3-state Potts model on the garnet lattice, with J₁, J₂, J₃, J₄ and J₄′

The infinite garnet lattice has sites (0,2,−3), (−1,0,−2), (3,0,−2), (0,−2,−1), (2,−3,0), (−2,−1,0), (2,1,0), (−2,3,0), (0,2,1), (−3,0,2), (1,0,2), (0,−2,3), repeated with periods (4,4,4), (4,−4,4) and (−4,4,4), with metric R² = x² + y² + z². Each site has one of 3 colours s, and H = Σ J δ(sᵢ, sⱼ), counting each pair once, with couplings labelled by symmetry class.

class | R² | example | pairs per site
1 | 6 | (2,1,0) to (0,2,1) | 2
2 | 14 | (−2,−1,0) to (0,2,1) | 4
3 | 16 | (2,−3,0) to (2,1,0) | 1
4 | 20 | (−2,−1,0) to (2,1,0), ends share no class-1 neighbours | 2
4′ | 20 | (2,1,0) to (−2,3,0), ends share 1 class-1 neighbour | 2

Bound the ground-state energy per site, E₀, for (J₁, J₂, J₃, J₄, J₄′) = (3, 1, 1, −1, 1), (3, 1, −1, 1, −1) and (6, 3, 1, 6, 1).

With spatial averages P = ⟨δ(sᵢ, sⱼ)⟩, the energy per site is E = 2J₁P₁ + 4J₂P₂ + J₃P₃ + 2J₄P₄ + 2J₄′P₄′. An inequality that holds in every state of a small cluster can be averaged over all the cluster's symmetry images. That makes it a linear constraint on these moments in any configuration, periodic or not. Below, a, b, c, … are the values on a cluster's sites, in order, and brackets give the classes of their pairs. Each step adds a constraint that the last optimum violates, and minimizes E again. The steps were picked from a wider search, with the final certificate known.

For (3, 1, 1, −1, 1), E = 6P₁ + 4P₂ + P₃ − 2P₄ + 2P₄′. Term by term, E ≥ −2 at the moments (P₁, P₂, P₃, P₄, P₄′) = (0, 0, 0, 1, 0).
On the tetrahedron a (−1,0,−2), b (2,1,0), c (−2,3,0), d (0,2,1) [bd, cd in class 1; ab, ac, ad in 2; bc in 4′], unit weights give ⟨Σ N²⟩ = 4 + 4P₁ + 6P₂ + 2P₄′ ≥ 4+1+1, or L₁ = −1 + 2P₁ + 3P₂ + P₄′ ≥ 0. Here N is the total weight of the sites of one colour, and 3 integers with a given sum have the least Σ N² when as equal as possible. It was −1 at the last optimum; now linear programming gives E ≥ −2/3 at (0, 1/3, 0, 1, 0).
On the right triangle a (−2,−1,0), b (2,1,0), c (1,0,2) [bc in 1; ac in 2; ab in 4], weights −1, 1, 1 give ⟨Σ N²⟩ = 3 + 2P₁ − 2P₂ − 2P₄ ≥ 1, or L₂ = 1 + P₁ − P₂ − P₄ ≥ 0. It was −1/3; now E ≥ 0 at (0, 0, 0, 1, 1).
On (−2,−1,0), (2,1,0), (−2,3,0) [ac in 3; ab in 4; bc in 4′], weights 1, −1, 1 give ⟨Σ N²⟩ = 3 + 2P₃ − 2P₄ − 2P₄′ ≥ 1, or L₃ = 1 + P₃ − P₄ − P₄′ ≥ 0. It was −1, but (0, 1/4, 0, 3/4, 1/4) still reaches 0.
On a (3,0,−2), b (2,−3,0), c (2,1,0), d (1,0,2) [ac, cd in 1; ab, bd in 2; bc in 3; ad in 4′], unit weights give ⟨Σ N²⟩ = 4 + 4P₁ + 4P₂ + 2P₃ + 2P₄′ ≥ 4+1+1, or L₄ = −1 + 2P₁ + 2P₂ + P₃ + P₄′ ≥ 0. It was −1/4; now E ≥ 1/6 at (1/6, 1/6, 1/6, 1, 1/6).
On a (3,0,−2), b (0,−2,−1), c (2,1,0), d (4,−2,1), e (1,0,2) [ac, ce in 1; ab, ad, bc, be, cd, de in 2; ae, bd in 4′], unit weights give ⟨Σ N²⟩ = 5 + 4P₁ + 12P₂ + 4P₄′ ≥ 4+4+1, or L₅ = −1 + P₁ + 3P₂ + P₄′ ≥ 0. It was −1/6; now E ≥ 1/5 at (0, 1/5, 1/5, 4/5, 2/5).
On the tetrahedron a (0,−2,−1), b (2,−3,0), c (2,1,0), d (1,0,2) [ab, cd in 1; ac, ad, bd in 2; bc in 3], unit weights give ⟨Σ N²⟩ = 4 + 4P₁ + 6P₂ + 2P₃ ≥ 4+1+1, or L₆ = −1 + 2P₁ + 3P₂ + P₃ ≥ 0. It was −1/5; now E ≥ 1/4 at (0, 1/4, 1/4, 3/4, 1/4).
On a (−1,0,−2), b (−2,−1,0), c (2,1,0), d (0,2,1), e (1,0,2) [ab, cd, ce, de in 1; ac, ad, bd, be in 2; ae, bc in 4], weights −1, −1, 1, 1, 1 give ⟨Σ N²⟩ = 5 + 8P₁ − 8P₂ − 4P₄ ≥ 1, or L₇ = 1 + 2P₁ − 2P₂ − P₄ ≥ 0. It was −1/4; now E ≥ 1/2 at (1/7, 3/14, 1/14, 6/7, 3/14).
The certificate is E − 1/2 = (1/2)L₃ + (1/2)L₄ + 2L₅ + (3/2)L₇, in which no term is negative. From above, a search of periodic cells suggests colour 1 at (3,0,−2), (0,−2,−1), (0,2,1), (5,0,2); colour 2 at (−1,0,−2), (−2,−1,0), (2,1,0), (1,0,2); otherwise colour 3, with periods (4,4,4), (4,−4,4), (−4,4,4) (12-site cell). Per cell 6 of 24, 12 of 48, 0 of 12, 24 of 24 and 0 of 24 pairs are alike, and the moments are (1/4, 1/4, 0, 1, 0), so E₀ = 1/2.
Relative to the ordering energy (a uniformly random configuration’s energy minus this one’s), 11/3 − 1/2 = 19/6, the gap went 79%, 37%, 16%, 16%, 11%, 9.5%, 7.9%, 0, and dropping one constraint reopens it to 3.2% (L₃), 1.2% (L₄), 11% (L₅) or 7.9% (L₇).

For (3, 1, −1, 1, −1), E = 6P₁ + 4P₂ − P₃ + 2P₄ − 2P₄′. With L₁ to L₇, E ≥ −3 at (0, 0, 1, 0, 1).
On the sites of L₃, weights 1, 1, −1 give ⟨Σ N²⟩ = 3 − 2P₃ + 2P₄ − 2P₄′ ≥ 1, or L₈ = 1 − P₃ + P₄ − P₄′ ≥ 0. It was −1; now E ≥ −1 at (0, 0, 1, 1, 1).
The certificate is E + 1 = L₆ + 2L₈ + 4P₁ + P₂. Take colour 1 where x ≡ 1, 3 mod 4; colour 2 for 0; otherwise colour 3 (12-site cell). Per cell 0 of 24, 0 of 48, 12 of 12, 24 of 24 and 24 of 24 pairs are alike, which matches the optimum, so E₀ = −1.
Relative to the ordering energy, 3 + 1 = 4, the gap went 50%, 0, and dropping one constraint reopens it to 25% (L₆) or 50% (L₈). For general couplings the multipliers are 2J₄ + 2J₄′ on L₅, J₃ + 2J₄ on L₆, 2J₄ on L₈, 2J₁ − 2J₃ − 6J₄ − 2J₄′ on P₁ and 4J₂ − 3J₃ − 12J₄ − 6J₄′ on P₂. Varying J₂ alone, the proof holds for J₂ ≥ 3/4.

For (6, 3, 1, 6, 1), E = 12P₁ + 12P₂ + P₃ + 12P₄ + 2P₄′. With L₁ to L₈, E ≥ 7/2 at (0, 1/6, 1/2, 0, 1/2).
On the rectangle a (−1,0,−2), b (−2,−1,0), c (2,1,0), d (1,0,2) [ab, cd in 1; ac, bd in 2; ad, bc in 4], unit weights give ⟨Σ N²⟩ = 4 + 4P₁ + 4P₂ + 4P₄ ≥ 4+1+1, or L₉ = −1 + 2P₁ + 2P₂ + 2P₄ ≥ 0. It was −2/3; now E ≥ 6 at (0, 1/2, 0, 0, 0).
On the tetrahedron a (−2,−1,0), b (2,1,0), c (−2,3,0), d (0,2,1) [bd, cd in 1; ad in 2; ac in 3; ab in 4; bc in 4′], unit weights give ⟨Σ N²⟩ = 4 + 4P₁ + 2P₂ + 2P₃ + 2P₄ + 2P₄′ ≥ 4+1+1, or L₁₀ = −1 + 2P₁ + P₂ + P₃ + P₄ + P₄′ ≥ 0. It was −1/2; now E ≥ 25/4 at (1/4, 1/4, 1/4, 0, 0).
On a (−1,0,−2), b (−2,−1,0), c (2,1,0), d (−2,3,0), e (0,2,1), f (−3,0,2), g (1,0,2), k (−1,4,2), l (−2,1,4), with [ab] for δ(a, b), add these lines, whose means follow the arrows:
  4([ab] + [bf] + [fl]) + 3([cg] + [de] + [dk] + [eg]) + [ce] + [ek] → 26P₁
  4([bg] + [df]) + 3([ac] + [be] + [ef] + [kl]) + 2([ae] + [el]) + [ad] + [gl] → 26P₂
  3([bd] + [fg]) → 6P₃
  5([ag] + [bc] + [dl] + [fk]) → 20P₄
  3([af] + [bl]) + 2([cd] + [gk]) → 10P₄′
  2[dg] − 2[ck] → 0, in a further class 5, with R² = 22
Over 3⁹ states the least sum is 16, so L₁₁ = −8 + 13P₁ + 13P₂ + 3P₃ + 10P₄ + 5P₄′ ≥ 0. It was −3/4; now E ≥ 13/2 at (0, 1/2, 1/2, 0, 0).
On a cluster of 9 sites, optimized weights (not listed), checked on all 3⁹ states, give L₁₂ = −54 + 107P₁ + 77P₂ + 17P₃ + 80P₄ + 39P₄′ ≥ 0. It was −7, but (7/30, 4/15, 1/2, 0, 0) still reaches 13/2.
On the sites of L₁₁, add:
  3([ab] + [fl]) + 2([bf] + [cg] + [de] + [dk] + [eg]) + [ce] + [ek] → 18P₁
  3([ac] + [kl]) + 2([ae] + [be] + [bg] + [df] + [ef] + [el]) + [ad] + [gl] → 20P₂
  2([bd] + [fg]) → 4P₃
  5([ag] + [dl]) + 4([bc] + [fk]) → 18P₄
  3([af] + [bl]) + 2([cd] + [gk]) → 10P₄′
  2[dg] − 2[ck] → 0, in class 5
Over 3⁹ states the least sum is 12, so L₁₃ = −6 + 9P₁ + 10P₂ + 2P₃ + 9P₄ + 5P₄′ ≥ 0. It was −7/30; now E ≥ 85/13 at (5/26, 4/13, 4/13, 0, 3/26).
The certificate is E − 85/13 = (26/7)L₉ + (5/26)L₁₁ + (1/182)L₁₂ + (15/91)L₁₃ + (66/91)P₄. Take colour 1 at (2,1,0), (2,5,0), (0,2,1), (0,2,5); colour 2 at (−1,0,−2), (3,0,−2), (−2,−1,0), (−2,3,0); otherwise colour 3, with periods (4,4,4), (4,−4,4), (−4,4,4) (12-site cell). Per cell 6 of 24, 12 of 48, 12 of 12, 0 of 24 and 0 of 24 pairs are alike, and the moments are (1/4, 1/4, 1, 0, 0), so 85/13 ≤ E₀ ≤ 7. The gap, (5/26)·(3/2) + (1/182)·9 + (15/91)·(3/4) = 6/13, comes from L₁₁ = 3/2, L₁₂ = 9 and L₁₃ = 3/4. The search did not close it.
Relative to the ordering energy, 13 − 7 = 6, the gap went 58%, 17%, 13%, 8.3%, 8.3%, 7.7%, and dropping one constraint widens it to 34% (L₉), 8.3% (L₁₁), 8.3% (L₁₂) or 8.3% (L₁₃).

The searches whose results were kept took 0.4 s.